A trapped particle with a non-parabolic dispersion

(a) A particle in two dimensions has the energy K + 9r², with ħ = 1 and K = 9p⁶/4 − 9p²/2, where p is the size of its momentum. Enclose its lowest level, written 9E₀.
(b) Enclose its lowest level with angular momentum ℓ = 1, written 9E₀. The rest is as in (a).

Bounds are rounded outwards (lower ones down, upper ones up). Gaps and percentages come from the rounded numbers as printed.

(a) In momentum space the trap acts as the kinetic energy and K as the potential. Renaming p as r and dividing by 9 gives H = −∇² + V. Here V = r⁶/4 − r²/2. The ground state has no node, so work among radial states. Here ∇²ψ = ψ″ + ψ′/r, with weight r.

For real W(r), integrating ‖ψ′ + Wψ‖² by parts gives H = A†A + U, with A = d/dr + W and U = V + div W − W², where div W = W′ + W/r (it is enough to treat ψ that vanish near r = 0). As A†A ≥ 0, E₀ ≥ inf U, and a number lies under U if the difference can be written with no negative term.

With W = ar, U = r⁶/4 − (a² + 1/2)r² + 2a, and inf U is largest near a = 0.807. For W = r,
  div W = 2 and W² = r²
  U = r⁶/4 − 3r²/2 + 2
  U − 29/50 = r⁶/4 − 3r²/2 + 71/50 = (r² − 7/5)²(r²/4 + 53/80) + (3/80)(r² − 9/5)² ≥ 0
so E₀ ≥ 29/50 = 0.58.

With W = br³ + ar, U = (1/4 − b²)r⁶ − 2abr⁴ + (−a² + 4b − 1/2)r² + 2a, and inf U is largest near a = 0.680 and b = 0.333. For W = 8r³/25 + 17r/25,
  div W = 32r²/25 + 34/25 and W² = 64r⁶/625 + 272r⁴/625 + 289r²/625
  U = 369r⁶/2500 − 272r⁴/625 + 397r²/1250 + 34/25
  U − 27/20 = (369/2500)r²(r² − 3/2)² + (19/2500)(r² − 145/152)² + 15/4864 ≥ 0
so E₀ ≥ 27/20 = 1.35.

Upper bound. The mean energy of any trial state is at least E₀. The state ψ = e^(−ar²/2) has ⟨rⁿ⁺²⟩/⟨rⁿ⟩ = (n + 2)/(2a), and kinetic energy a. So ⟨H⟩ = a + 3/(2a³) − 1/(2a), which has a minimum near a = 1.37, and a = 3/2 gives E₀ ≤ 3/2 + 4/9 − 1/3 = 29/18 < 1.612.

A more flexible state does better. Take ψ = (1 + 2r²/3)φ with φ = e^(−r²), so that ψ′/φ = −4r³/3 − 2r/3. Averaging over the normalized φ², ⟨rⁿ⁺²⟩/⟨rⁿ⟩ = (n + 2)/4, so ⟨r²⟩ = 1/2, ⟨r⁴⟩ = 1/2, ⟨r⁶⟩ = 3/4, ⟨r⁸⟩ = 3/2 and ⟨r¹⁰⟩ = 15/4. Then
  norm = ⟨4r⁴/9 + 4r²/3 + 1⟩ = 2/9 + 2/3 + 1 = 17/9
  kinetic = ⟨16r⁶/9 + 16r⁴/9 + 4r²/9⟩ = 4/3 + 8/9 + 2/9 = 22/9
  potential = ⟨r¹⁰/9 + r⁸/3 + r⁶/36 − 2r⁴/3 − r²/2⟩ = 5/12 + 1/2 + 1/48 − 1/3 − 1/4 = 17/48
and E₀ ≤ (22/9 + 17/48)/(17/9) = 403/272 < 1.482.

So 1.350 ≤ E₀ ≤ 1.482, a gap of 7.7% of the zero-point energy (1.72). Numerically (uncertified) E₀ ≈ 1.4497. On the same scale the lower bounds 0.580 and 1.350 miss it by 51% and 5.8%, and the upper bounds 1.612 and 1.482 by 9.4% and 1.9%.

(b) Here V = r⁶/4 − r²/2. Writing ψ = re^(iθ)f(r) makes f a radial function in 4 dimensions, with ∇²f = f″ + 3f′/r and weight r³.

For real W(r), integrating ‖f′ + Wf‖² by parts gives H = A†A + U, with A = d/dr + W and U = V + div W − W², where div W = W′ + 3W/r (it is enough to treat f that vanish near r = 0).

With W = ar, U = r⁶/4 − (a² + 1/2)r² + 4a, and inf U is largest near a = 1.22. For W = r,
  div W = 4 and W² = r²
  U = r⁶/4 − 3r²/2 + 4
  U − 129/50 = r⁶/4 − 3r²/2 + 71/50 = (r² − 7/5)²(r²/4 + 53/80) + (3/80)(r² − 9/5)² ≥ 0
so E₀ ≥ 129/50 = 2.58.

With W = br³ + ar, U = (1/4 − b²)r⁶ − 2abr⁴ + (−a² + 6b − 1/2)r² + 4a, and inf U is largest near a = 0.916 and b = 0.318. For W = 8r³/25 + 23r/25,
  div W = 48r²/25 + 92/25 and W² = 64r⁶/625 + 368r⁴/625 + 529r²/625
  U = 369r⁶/2500 − 368r⁴/625 + 717r²/1250 + 92/25
  U − 109/30 = (369/2500)r²(r² − 2)² + (1/625)(r² − 21/4)² + 77/30000 ≥ 0
so E₀ ≥ 109/30 > 3.633.

Upper bound. The state f = e^(−ar²/2) has ⟨rⁿ⁺²⟩/⟨rⁿ⟩ = (n + 4)/(2a), and kinetic energy 2a. So ⟨H⟩ = 2a + 6/a³ − 1/a, which has a minimum near a = 1.66, and a = 3/2 gives E₀ ≤ 3 + 16/9 − 2/3 = 37/9 < 4.112.

A more flexible state does better. Take f = (1 + 3r²/2)φ with φ = e^(−5r²/4), so that f′/φ = r/2 − 15r³/4. Averaging over the normalized φ², ⟨rⁿ⁺²⟩/⟨rⁿ⟩ = (n + 4)/5, so ⟨r²⟩ = 4/5, ⟨r⁴⟩ = 24/25, ⟨r⁶⟩ = 192/125, ⟨r⁸⟩ = 384/125 and ⟨r¹⁰⟩ = 4608/625. Then
  norm = ⟨9r⁴/4 + 3r² + 1⟩ = 54/25 + 12/5 + 1 = 139/25
  kinetic = ⟨225r⁶/16 − 15r⁴/4 + r²/4⟩ = 108/5 − 18/5 + 1/5 = 91/5
  potential = ⟨9r¹⁰/16 + 3r⁸/4 − 7r⁶/8 − 3r⁴/2 − r²/2⟩ = 2592/625 + 288/125 − 168/125 − 36/25 − 2/5 = 2042/625
and E₀ ≤ (91/5 + 2042/625)/(139/25) = 13417/3475 < 3.862.

So 3.633 ≤ E₀ ≤ 3.862, a gap of 5.6% of the height above the bottom of the well (4.09). Numerically (uncertified) E₀ ≈ 3.8173. On the same scale the lower bounds 2.580 and 3.633 miss it by 30% and 4.5%, and the upper bounds 4.112 and 3.862 by 7.2% and 1.1%.